Inner projections for two anyons with statistics parameter 1/2 in a trap, with dipolar repulsion

Two anyons in a plane gain the phase exp(iπα), α = 1/2, on exchange, and their wavefunction vanishes at contact. They have H = ½(p₁² + p₂² + r₁² + r₂²) + V in oscillator units, with V = 3/r³ at distance r. E is the second level with relative angular momentum −2 + α and an unexcited centre of mass.

Bounds are rounded outwards (lower ones down, upper ones up). Gaps come from the printed numbers.

Write the state as f(r) times the free r^(3/2) exp(−r²/4). On f, H = 7/2 + K + V, and means ⟨…⟩ have the weight r⁴ exp(−r²/2). Here Krᵏ = k rᵏ − k(k + 3) rᵏ⁻², so Kr = −4/r + r and Kr² = −10 + 2r². Its levels are 0, 2, 4, 6, … ⟨Krᵏ⟩ = 0 and ⟨r⟩ = μ = (8/3)√(2/π) ≈ 2.127692 give ⟨r⁻¹⟩ = (1/4)μ, ⟨r²⟩ = 5, ⟨r³⟩ = 6μ, ⟨r⁴⟩ = 35, ⟨r⁵⟩ = 48μ, ⟨r⁶⟩ = 315 and ⟨r⁷⟩ = 480μ.

Schwarz's inequality gives V ≥ |g⟩⟨g|/⟨g²/V⟩ for any g. Choosing g = (K − ε)f makes this weaker repulsion solvable: it lifts as many of K's levels above ε as the quadratic form G = ⟨fg⟩ + ⟨g²/V⟩ has negative directions. Try f = 1 − (1/5)r², with Kf = 2 − (2/5)r² and 1/V = r³/3:
⟨f²⟩ = ⟨1 − (2/5)r² + (1/25)r⁴⟩ = 1 − 2 + 7/5 = 2/5
⟨r³f²⟩ = ⟨r³ − (2/5)r⁵ + (1/25)r⁷⟩ = 6μ − (96/5)μ + (96/5)μ = 6μ.
So G ≈ 4.2554(ε − 2)² − 0.40000(ε − 2), negative from 2.000 to 2.094. Hence E − 7/2 ≥ 2.093.

At ε = 2.531, one of two levels must be lifted:
f = 1 − 3.76r + 1.34r²
g = 15.04/r − 15.931 + 5.75656r − 0.71154r²
⟨fg⟩ ≈ −1.16256
⟨g²/V⟩ ≈ 1.16192.
G ≈ −0.00064 < 0, so E − 7/2 ≥ 2.531. Bazley's projection on 2, 3, 4, 8 and 16 of K's eigenfunctions gives 2.157, 2.301, 2.398, 2.536 and 2.5746.

Building f from the first n of 1, r, r², …, with Rayleigh–Ritz in the same, encloses E − 7/2. Gaps are relative to V's shift of this level, about 0.582.
n | lower | upper | gap | time
3 | 2.531 | 2.587 | 9.6% | 10 ms
4 | 2.58140 | 2.58235 | 0.16% | 10 ms
6 | 2.58176 | 2.58226 | 0.086% | 20 ms
8 | 2.58177 | 2.58205 | 0.048% | 30 ms
12 | 2.581890 | 2.581921 | 0.0053% | 60 ms
16 | 2.5819142 | 2.5819161 | 0.00033% | 0.11 s
24 | 2.58191568 | 2.58191581 | 2.2×10⁻⁵% | 0.25 s
So 6.08191568 ≤ E ≤ 6.08191581.